Thermal magnetization of the spin-½ Ising ferromagnet in a tilted field on the chain with second neighbours at T = 3

The infinite chain with second neighbours has a site at each integer. Sites that differ by 1 share a bond of type 1, and those that differ by 2 share a bond of type 2. Each site has Pauli matrices X, Y, Z, and H is the sum of −ZᵢZⱼ over bonds of type 1, −(1/4) ZᵢZⱼ over bonds of type 2 and −Xᵢ − Zᵢ over sites. Bound ⟨Z₁⟩, where spin 1 is on the site at 0, in any equilibrium state at temperature T = 3 that has all of H's symmetries.

Bounds are rounded outwards (lower ones down, upper ones up), unless marked "about". Gaps come from the printed numbers.

In equilibrium no local operator a can lower the free energy, which gives the energy–entropy balance ⟨a†[H,a]⟩/T ≥ ⟨a†a⟩ ln(⟨a†a⟩/⟨aa†⟩). The right side is convex, and so at least its tangent (1 + t)⟨a†a⟩ − c⟨aa†⟩ whenever c ≥ eᵗ.

Let spins 2, 3, 4, 5 and 6 be those at positions 1, −1, 2, −2 and 3. Then [H, X₁] = −2iY₁Z₂ − 2iY₁Z₃ − (1/2)iY₁Z₄ − (1/2)iY₁Z₅ − 2iY₁ and [H, Z₁] = 2iY₁, and so on. Symmetry, with complex conjugation, reduces the averages needed below to m₁ = ⟨Z₁⟩, m₂ = ⟨X₁X₂⟩, m₃ = ⟨Y₁Y₂⟩, m₄ = ⟨Z₁Z₂⟩, m₅ = ⟨Z₂Z₃⟩, m₆ = ⟨Z₂Z₅⟩, m₇ = ⟨X₁⟩, m₈ = ⟨X₁Z₂⟩, m₉ = ⟨X₂Z₃⟩, m₁₀ = ⟨Z₁Z₂Z₃⟩ and m₁₁ = ⟨Z₁Z₂Z₅⟩. Each inequality is scaled to whole numbers.

For a lower bound:
a = X₁X₂ + Y₁Y₂ + Z₁Z₂ has ⟨a†a⟩ = 3 − 2m₂ − 2m₃ − 2m₄, ⟨aa†⟩ = 3 − 2m₂ − 2m₃ − 2m₄ and ⟨a†[H,a]⟩ = 6m₄ − 4m₅ − 2m₆, and with t = 0, c = 1 gives 3m₄ − 2m₅ − m₆ ≥ 0.
a = X₂ + iY₂ + Z₂ has ⟨a†a⟩ = 3 − 2m₁ + 2m₇, ⟨aa†⟩ = 3 + 2m₁ − 2m₇ and ⟨a†[H,a]⟩ = −8m₁ + 8m₄ + 2m₅ + 2m₇ − 4m₈ − m₉, and with t = 1/2, c = 5/3 gives 3 + 22m₁ + 16m₄ + 4m₅ − 34m₇ − 8m₈ − 2m₉ ≥ 0.
a = X₂ + iY₂ + Z₁X₂ + iZ₁Y₂ has ⟨a†a⟩ = 4 − 4m₄, ⟨aa†⟩ = 4 + 8m₁ + 4m₄ and ⟨a†[H,a]⟩ = −16 − 12m₁ + 22m₄ − 4m₅ − 2m₆ + 8m₇ + 10m₁₀ + 2m₁₁, and with t = −1/2, c = 5/8 gives −29 + 6m₁ + 71m₄ − 8m₅ − 4m₆ + 16m₇ + 20m₁₀ + 4m₁₁ ≥ 0.
a = X₂ + iY₂ + Z₂ − iZ₁Y₂ has ⟨a†a⟩ = 4 − 4m₁ + 2m₄ + 2m₇ − 2m₈, ⟨aa†⟩ = 4 − 2m₄ − 2m₇ + 2m₈ and ⟨a†[H,a]⟩ = 4 − 10m₁ + 9m₄ + 7m₅ + m₆ + 6m₇ − 8m₈ − m₉ − 5m₁₀ − m₁₁, and with t = 1, c = 11/4 gives 26 + 28m₁ − 39m₄ + 14m₅ + 2m₆ − 45m₇ + 41m₈ − 2m₉ − 10m₁₀ − 2m₁₁ ≥ 0.
a = X₂ + iY₂ − Z₁X₂ − iZ₁Y₂ has ⟨a†a⟩ = 4 − 8m₁ + 4m₄, ⟨aa†⟩ = 4 − 4m₄ and ⟨a†[H,a]⟩ = −12m₁ + 10m₄ + 12m₅ + 2m₆ + 8m₇ − 8m₈ − 10m₁₀ − 2m₁₁, and with t = 1, c = 11/4 gives 9 + 36m₁ − 47m₄ + 12m₅ + 2m₆ + 8m₇ − 8m₈ − 10m₁₀ − 2m₁₁ ≥ 0.
Added with weights 85, 6, 18, 7, 29, these make −61 + 1480m₁ − 7m₄ + 156m₅ − 85m₆ + m₇ + 7m₈ − 26m₉ ≥ 0. As no m exceeds 1 in size, m₁ ≥ −221/1480, about −0.149.

For an upper bound:
a = X₂ − iY₂ has ⟨a†a⟩ = 2 + 2m₁, ⟨aa†⟩ = 2 − 2m₁ and ⟨a†[H,a]⟩ = 4 + 14m₁ + 8m₄ + 2m₅ + 2m₇, and with t = 2, c = 15/2 gives 31 − 49m₁ + 8m₄ + 2m₅ + 2m₇ ≥ 0.
As no m exceeds 1 in size, m₁ ≤ 43/49, about 0.878.

Imposing this for every a on k connected sites, at 12 equally spaced t up to ±1.375, with stationarity and positive density matrices on k + 1 sites, is a semidefinite program. Gaps are relative to a 14-site cluster's uncertified 0.62.
k | shapes of k sites | unknown averages | m₁ ≥ | m₁ ≤ | gap | time
1 | 1 | 10 | −0.418 | 0.954 | 221% | 0.07 s
2 | 2 | 52 | 0.315 | 0.877 | 91% | 0.3 s
3 | 3 | 298 | 0.483 | 0.823 | 55% | 13 s

At k = 3, the range is [−0.645, 0.959] without the balance inequalities, [0.384, 0.959] with only the negative t, [0.250, 0.823] with only the positive t, and [0.454, 0.959] with four t up to ±1.125. Leaving out stationarity gives [0.458, 0.829]. At other temperatures, with the t spaced to suit, it is [0.097, 0.108] at T = 12, [0.217, 0.287] at T = 6, [0.805, 0.959] at T = 3/2 and [0.944, 0.959] at T = 3/4.